Necessary and sufficient conditions for the well e^(−r) + r²e^(−4r) to bind

In the continuum in three dimensions, H = −∇² − g v(r) (ħ = 1, mass ½), with v(r) = e^(−r) + r²e^(−4r). For angular momenta ℓ = 0, 1, 2, 3, 4, 6 and 12, bound the coupling at which the first bound state appears.

Bounds and their coefficients are rounded outwards (lower bounds down, sufficient couplings up). The table of lower bounds and the errors come from the printed numbers.

With t = ln r and λ = ℓ + ½, a sector binds exactly when some w(t), which stands for √r times the radial function, has ∫(w′² + λ²w²) dt < g∫q w² dt, where q = r²v. Hölder's inequality and the sharp Sobolev inequality on the line then require g^p I(p) ≥ C(2λ)^(2p−1), with I(p) = ∫q^p dt and C = p^p Γ(p)²/((p − 1)^(p−1) Γ(2p)) (Glaser–Martin–Grosse–Thirring). p = 1 is Bargmann's condition.

I(1) = ∫ [r e^(−r) + r³e^(−4r)] dr = 1 + 3/128 = 131/128 ≈ 1.02344, so g ≥ 256λ/131
I(5/4) = ∫ r^(3/2) (e^(−r) + r²e^(−4r))^(5/4) dr ≈ 0.782690, so g ≥ 3.1368λ^(6/5)
I(3/2) = ∫ r²(e^(−r) + r²e^(−4r))^(3/2) dr ≈ 0.612302, so g ≥ 3.5416λ^(4/3)
I(2) = ∫ [r³e^(−2r) + 2r⁵e^(−5r) + r⁷e^(−8r)] dr = 3/8 + 48/3125 + 315/1048576 ≈ 0.390660, so g ≥ 3.6948λ^(3/2)
I(3) = ∫ [r⁵e^(−3r) + 3r⁷e^(−6r) + 3r⁹e^(−9r) + r¹¹e^(−12r)] dr ≈ 0.173928, so g ≥ 3.4592λ^(5/3)
I(4) = ∫ [r⁷e^(−4r) + 4r⁹e^(−7r) + 6r¹¹e^(−10r) + 4r¹³e^(−13r) + r¹⁵e^(−16r)] dr ≈ 0.0822888, so g ≥ 3.2037λ^(7/4)
I(6) = ∫ [r¹¹e^(−6r) + 6r¹³e^(−9r) + 15r¹⁵e^(−12r) + 20r¹⁷e^(−15r) + 15r¹⁹e^(−18r) + 6r²¹e^(−21r) + r²³e^(−24r)] dr ≈ 0.0200818, so g ≥ 2.8617λ^(11/6)
p → ∞ is Hardy's bound. q peaks at r ≈ 1.96, where dq/dr = −r(r − 2)e^(−r) − 4r³(r − 1)e^(−4r) vanishes, and q ≤ 0.54694 gives g ≥ 1.8283λ².

The resulting lower bounds on g are:
ℓ | p = 1 | 5/4 | 3/2 | 2 | 3 | 4 | 6 | ∞
0 | 0.977 | 1.365 | 1.4054 | 1.30 | 1.08 | 0.952 | 0.803 | 0.457
1 | 2.93 | 5.10 | 6.08 | 6.78 | 6.79 | 6.51 | 6.01 | 4.11
2 | 4.88 | 9.41 | 12.0 | 14.6 | 15.929 | 15.92 | 15.35 | 11.4
3 | 6.83 | 14.1 | 18.8 | 24.1 | 27.90 | 28.692 | 28.44 | 22.3
4 | 8.79 | 19.0 | 26.3 | 35.2 | 42.4 | 44.54 | 45.100 | 37.0
6 | 12.7 | 29.6 | 42.9 | 61.2 | 78.3 | 84.7 | 88.50 | 77.2
12 | 24.4 | 64.9 | 102 | 163 | 232 | 266 | 293 | 285

As v never rises, the s wave also needs √g ∫√v dr ≥ π/2 (Calogero–Cohn), and ∫√v dr ≈ 2.02307 gives g ≥ 0.60. Martin's s-wave condition is g² ∫v dr ∫r²v dr ≥ 1. Here ∫v dr = 1 + 1/32 = 33/32 = 1.03125 and ∫r²v dr = 2 + 3/128 = 259/128 ≈ 2.02344, so g ≥ 0.69.

Any trial w gives a sufficient coupling, the left side's integral over the right's. Calogero's has a kink at r = R, and the Sobolev optimizers are smooth.
ℓ = 0: √min(r/R, R/r) with R = 1.8 gives 1/0.60928, or 1.65. √sech(ln(r/1.7)) gives (3π/8)/0.832007, or 1.4160.
ℓ = 1: min(r/R, R/r)^(3/2) with R = 1.8 gives 3/0.31344, or 9.58. sech(3 ln(r/1.8)/2) gives 4/0.572579, or 6.986.
ℓ = 2: min(r/R, R/r)^(5/2) with R = 1.9 gives 5/0.20500, or 24.4. sech²(5 ln(r/1.8)/4) gives 8/0.497405, or 16.084.
ℓ = 3: min(r/R, R/r)^(7/2) with R = 1.9 gives 7/0.15081, or 46.5. sech³(7 ln(r/1.9)/6) gives (64/5)/0.443847, or 28.839.
ℓ = 4: min(r/R, R/r)^(9/2) with R = 2 gives 9/0.11879, or 75.8. sech⁵(9 ln(r/1.9)/10) gives (1536/77)/0.440758, or 45.259.
ℓ = 6: min(r/R, R/r)^(13/2) with R = 2 gives 13/0.083186, or 156.3. sech⁸(13 ln(r/1.9)/16) gives (32768/935)/0.392943, or 89.19.
ℓ = 12: min(r/R, R/r)^(25/2) with R = 2 gives 25/0.043604, or 574. sech⁸(25 ln(r/1.9)/16) gives (163840/2431)/0.217280, or 310.2.

A validated node count gives the true thresholds, and relative errors are measured from the middle of its interval. The table has them for the better upper bound and for the best finite p above. Its last columns share out the latter's loss, unless that is negligible, between the two inequalities, in the true state (uncertified).
ℓ | between | upper bound's error | p | its error | Hölder's share | Sobolev's
0 | 1.41404 and 1.41405 | 0.14% | 3/2 | 0.61% | 84% | 16%
1 | 6.9117 and 6.9118 | 1.1% | 3 | 1.8% | 63% | 37%
2 | 16.0248 and 16.0249 | 0.37% | 3 | 0.60% | 63% | 37%
3 | 28.7787 and 28.7788 | 0.21% | 4 | 0.30% | 64% | 36%
4 | 45.1821 and 45.1822 | 0.17% | 6 | 0.18% | 61% | 39%
6 | 88.949 and 88.950 | 0.27% | 6 | 0.51% | 55% | 45%
12 | 307.98 and 307.99 | 0.72% | 6 | 4.9% | 52% | 48%